Raising a 2-RDM bound without knowing the answer: 8 electrons in 6 orbitals of cyclopropanone with its O–C2 bond stretched to 2.10 Å

Cyclopropanone (C₃H₄O, SMILES O=C1CC1, with its heavy atoms numbered from the left), with its O–C2 bond stretched from 1.19 to 2.10 Å. Its heavy atoms lie in the yz plane. We keep 8 electrons in 6 localized RHF/6-31G orbitals, and freeze the other 22. Filled in the mean field: 1 = s(O), 2 = σ(O–C2), 3 = py(O), 4 = px(O). Empty: 5 = px(C2), 6 = σ*(O–C2).

H = Σ h_pq E_pq + ½ Σ (pq|rs)(E_pq E_rs − δ_qr E_ps), where E_pq = a_p†a_q + b_p†b_q, and a and b annihilate up and down electrons. Our bounds are for this finite model, defined by these rounded integrals, with h_pq = h_qp, (pq|rs) = (qp|rs) = (rs|pq) and all others zero. All energies are in millihartree.
h11 = −5318, h22 = −3192, h33 = −4637, h44 = −4616, h55 = −2295, h66 = −4444, h12 = −149, h16 = −116, h26 = −637, h45 = 239
(11|11) = 796, (11|22) = 348, (11|33) = 759, (11|44) = 753, (11|55) = 244, (11|66) = 716, (22|22) = 608, (22|33) = 342, (22|44) = 343, (22|55) = 524, (22|66) = 415, (33|33) = 782, (33|44) = 699, (33|55) = 242, (33|66) = 668, (44|44) = 771, (44|55) = 247, (44|66) = 664, (55|55) = 606, (55|66) = 307, (66|66) = 715
(12|12) = 17, (13|13) = 154, (14|14) = 153, (15|15) = 2, (16|16) = 137, (23|23) = 6, (24|24) = 7, (25|25) = 77, (26|26) = 93, (34|34) = 38, (35|35) = 1, (36|36) = 35, (45|45) = 10, (46|46) = 35, (56|56) = 12
(11|12) = 3, (11|16) = −11, (11|26) = 144, (11|45) = −59, (22|12) = 11, (22|16) = 56, (22|26) = −93, (22|45) = 16, (33|12) = 9, (33|16) = 9, (33|26) = 129, (33|45) = −53, (44|12) = 9, (44|16) = 9, (44|26) = 127, (44|45) = −60, (55|12) = −1, (55|16) = 38, (55|26) = −110, (55|45) = 29, (66|12) = 12, (66|16) = 23, (66|26) = 112, (66|45) = −43
(12|16) = 46, (12|26) = 6, (13|23) = 6, (13|36) = 8, (14|15) = −18, (14|24) = 6, (14|25) = 9, (14|46) = 8, (14|56) = −2, (15|24) = −1, (15|25) = −5, (15|56) = 2, (16|26) = −7, (16|45) = 5, (23|36) = 13, (24|25) = 11, (24|46) = 13, (24|56) = −5, (25|46) = −1, (25|56) = −29, (26|45) = −24, (34|35) = −4, (46|56) = −4

We want a good lower bound on the energy E of the lowest singlet, and will compare with a trial state only at the end. The variational 2-RDM (two-electron reduced density matrix) lower bound, or bootstrap, is a semidefinite program. Its unknowns are the one- and two-body moments (expectation values), and it minimizes ⟨H⟩ under conditions that the true state meets. The moments that it finds, the minimizer, need not be those of any state. They can be taken real, and averaged over spin rotations and the changes of orbitals' signs that leave H unchanged. We start with the sum rules ⟨N⟩ = 8, ⟨E_pq N⟩ = 8⟨E_pq⟩ and ⟨S²⟩ = 0, and with ⟨O†O⟩ ≥ 0 for every O that removes two electrons (the P condition), adds two (Q) or moves one (G). At each step we try further conditions, going on to larger ones, up to a limit, if none gains much. We shortlist them by their results, and from that list keep the cheapest that gains at least two thirds as much as the best.

For orbital 1, say, n1 = E11, m1 = 2 − n1, S1 is its spin, and z1, s1 and d1 project on zero, single and double occupation. Numbers are computed in floating point unless they are called proved. Proved bounds are rounded outwards. Unproved energies and gains can be off by 1 in their last digit, as we round them so that they add up. Working uses the printed numbers, an expectation value given without working uses the unrounded moments, and a 0 may be a small number rounded.

Step 1. P, Q and G give −20416.552. We show a few of the moments, rounded, in units of 10⁻⁴.
moment | meaning | minimizer
n5 | electrons in px(C2) | 3489
m4 | holes in px(O) | 3322
n6 | electrons in σ*(O–C2) | 2741
m4n5 | holes in px(O) times electrons in px(C2) | 3554
m2n6 | holes in σ(O–C2) times electrons in σ*(O–C2) | 3382
n5n6 | electrons in px(C2) times electrons in σ*(O–C2) | 2902
S4·S5 | spin correlation of px(O) and px(C2) | −2254
S2·S6 | spin correlation of σ(O–C2) and σ*(O–C2) | −1267
S2·S4 | spin correlation of σ(O–C2) and px(O) | −563
E62E54 | electrons from σ(O–C2) to σ*(O–C2) and from px(O) to px(C2) | 6622
E54 | an electron from px(O) to px(C2) | 4160
E62² | a pair from σ(O–C2) to σ*(O–C2) | −2988

Erdahl's T1 condition is ⟨O†O + OO†⟩ ≥ 0 for any sum O of products of three annihilators. The three-body terms cancel. T2 is like T1, but for products of a creator followed by two annihilators. The negative eigenvalues of the whole T1 matrix, over spin orbitals, add up to −2936 in those units, with most weight on products of the orbitals 255 (15%), 256 (13%), 245 (11%) and 266 (9%). Those of T2 add up to −19878, led by 4†25 (6%), 5†46 (5%), 6†25 (5%) and 4†26 (5%).

To find the numbered tests, we scan thousands of simple inequalities at the minimizer, and pick a few that it breaks, favouring short ones with a large estimated gain.

(1) The spin of σ(O–C2) can't pair fully with px(O) and σ*(O–C2) at once. They have spin j ≤ 1, and its product with a spin ½ is at least −(j + 1)/2. So S2·(S4 + S6) ≥ −s2.
⟨s2 + S2·S4 + S2·S6⟩ = 1714 + (−563) + (−1267) = −116, which is impossible.

(2) An orbital that is empty or doubly occupied acts as a spin ½ (Anderson's pseudospin), which adding a pair flips. W = ¼[(n5 − 1)(n6 − 1) + (E56² + E65²)] is a product of the pseudospins of px(C2) and σ*(O–C2). It is ¼ or −¾ if neither is singly occupied, and otherwise 0. So W ≤ ¼(1 − s5).
⟨¼(1 − s5) − W⟩ = ⟨¼ n6 + ½ d5 − ¼ n5n6 − ½ E65²⟩ = ¼(2741) + ½(135) − ¼(2902) − ½(395) ≈ −170, which is impossible.

(3) W = 3 S2·S6 − 5 S2·S5 vanishes unless σ(O–C2) has an unpaired electron. If only orbital 6 has one too, W ≥ −9/4, and if only 5 has, W ≥ −5/4. If both have, W is −½ in the quartet and −3 or 4 in the doublets. So W ≥ −3 s2.
⟨3 s2 + 3 S2·S6 − 5 S2·S5⟩ = 3(1714) + 3(−1267) − 5(505) = −1184, which is impossible.

T2′ extends T2 by letting each of its two squares add its own single annihilators, on any of the same orbitals, to O. Braces limit O to some orbitals. Three sets in braces give the orbitals for each of O's three factors. Doublet or quartet limits O to that spin. We can ask that a few orbitals have a positive reduced density matrix, with only the electron numbers and spins that the other orbitals can complete. Its higher moments are new unknowns, shared with any other condition on those orbitals.
A condition's cost is its number of Lagrange multipliers: one for an equation or inequality, and r(r + 1)/2 for each spin block with r rows, which makes 2034 for P, Q and G. Its least eigenvalue is that of its matrix at the current minimizer, in the moments' units, with a row for each distinct product of operators. Its gain is the rise in the bound when we add it and solve again. A density matrix has a row for each allowed state. Higher moments are chosen to make the least eigenvalue as large as possible, even where kept conditions share them.
To search for good orbitals for a type of condition, we estimate the gains of many choices, solve with up to three of the most promising, and list the best. Other candidates may just take the orbitals of a numbered test. In all we solve with 14 conditions, and list 7.
condition | cost | least eigenvalue | gain
(3) alone | 1 | – | 2.190
T1 on {2,5} | 3 | −21 | 0.030
density matrix of {5,6} | 15 | −85 | 1.198
doublet T1 on {5}{2,5,6}{4,5,6} | 55 | −252 | 3.977
(1) for every choice of orbitals | 60 | – | 0.513
density matrix of {2,5,6} | 91 | −43 | 9.806
T2′ on {4}†{2}{4,5,6} | 111 | −132 | 1.173
We keep the density matrix of {2,5,6}, and the bound rises to −20406.746.

Step 2. The unit is now 10⁻³. From here on we mostly pick moments that have changed a lot, or that a test below depends on.
moment | meaning | last minimizer | minimizer
z2 | σ(O–C2) empty | 42 | 20
S3·S5 | spin correlation of py(O) and px(C2) | −13 | 0
S5·S6 | spin correlation of px(C2) and σ*(O–C2) | −54 | −69
E54 | an electron from px(O) to px(C2) | 416 | 462
E62 | an electron from σ(O–C2) to σ*(O–C2) | 294 | 311

The negative eigenvalues of T1 add up to −123, led by 255 (14%), 245 (10%), 455 (9%) and 456 (8%). Those of T2 add up to −729, led by 4†25 (7%), 6†25 (5%), 2†45 (5%) and 2†46 (5%).

We solve with 20 conditions, and list 10.
condition | cost | least eigenvalue | gain
doublet T1 on {5}{2,5,6}{4,5,6} | 55 | −4.9 | 0.417
density matrix of {2,4,5} | 91 | −1.8 | 0.894
doublet T1 on {2,4,5,6} | 210 | −17 | 0.947
T2′ on {2,4,5,6}†{5}{5,6} | 220 | −2.8 | 0.028
T1 on {2,4,5,6} | 220 | −17 | 0.947
density matrices of {1,2,4}, {1,2,6}, {2,4,5} and {4,5,6} | 364 | −1.8 | 1.315
T2′ on {2,4,5}†{4,5}{2,4,5} | 510 | −14 | 0.523
doublet T1 on {4,5,6}{1,2,5,6}{2,4,5,6} | 630 | −18 | 1.154
T1 on {1,2,4,5,6} | 875 | −18 | 1.169
T2 on {2,4,5}†{2,4,5,6}{2,4,5,6} | 1347 | −21 | 0.991
We keep the density matrix of {2,4,5}, and the bound rises to −20405.852.

Step 3. The unit is now 10⁻⁴.
moment | meaning | last minimizer | minimizer
m4 | holes in px(O) | 3644 | 3781
S2·S4 | spin correlation of σ(O–C2) and px(O) | −699 | −775
S5·S6 | spin correlation of px(C2) and σ*(O–C2) | −689 | −752
E62 | an electron from σ(O–C2) to σ*(O–C2) | 3113 | 3164
E62E45 | electrons from σ(O–C2) to σ*(O–C2) and from px(C2) to px(O) | −568 | −173

The negative eigenvalues of T1 add up to −539, led by 445 (15%), 455 (13%), 266 (13%) and 255 (10%). Those of T2 add up to −3533, led by 4†26 (9%), 6†45 (8%), 6†25 (7%) and 4†25 (4%).

A triangle inequality says that the probabilities of an occupation pattern on three spin orbitals and of its opposite have a nonnegative sum.
We solve with 13 conditions, and list 7.
condition | cost | least eigenvalue | gain
T1 on {2,4,5,6} | 220 | −57 | 0.215
doublet T1 on {4,5}{2,5,6}{1,4,5,6} | 378 | −58 | 0.311
all triangle inequalities | 440 | 1.2 | 0.000
T2′ on {2,4,6}†{2,5}{5,6} | 480 | −60 | 0.116
T1 on {1,2,4,5,6} | 875 | −61 | 0.382
all of T1 | 2695 | −72 | 0.429
T2′ on {1,2,4,5,6}†{2,5,6}{4,5,6} | 3705 | −122 | 1.186
We keep T2′ on {1,2,4,5,6}†{2,5,6}{4,5,6}, and the bound rises to −20404.666.

We stop here, as the conditions' gains have become small next to their total so far.

How much is still missing? The bound has risen by 11.886, while the sum of T2's negative eigenvalues, in units of 10⁻⁴, has gone from −19878 to −313. But that sum can't see what T2 itself misses, so a small one doesn't mean a small gap. To know, we need an upper bound.
A configuration lists the number of electrons in each orbital. The upper bound comes from a trial state, here the lowest singlet eigenvector, at −20402.366. Its main configurations, with their weights rounded down, are 222200 62.1%, 212111 19.8%, 222110 13.4%, 212201 1.2%, 202220 0.69%, 222002 0.57%. So the gap was 14.186 and is now 2.300, with 84% of it closed.

These three additions cost 3887. Leaving out each addition in turn would lose 1.304, 0.105 and 1.186. For comparison, P, Q and G would leave 5.580 with all of T1 at a cost of 2695, or 1.447 with all of T2′ at a cost of 30201.

For the conditions that we kept, the Lagrange multipliers write H as a constant plus terms with nonnegative expectation values (a sum-of-squares certificate, too long to print). Rounding them and the trial state, checking in exact arithmetic and rounding the result outwards proves −20404.667 ≤ E ≤ −20402.366.
Evaluating the certificate in the trial state shows where the remaining gap is, rounded so as to add up: 0.058 in P, 0.176 in Q, 0.801 in G, 0.601 in the density matrix of {2,5,6}, 0.027 in the density matrix of {2,4,5} and 0.637 in T2′ on {1,2,4,5,6}†{2,5,6}{4,5,6}.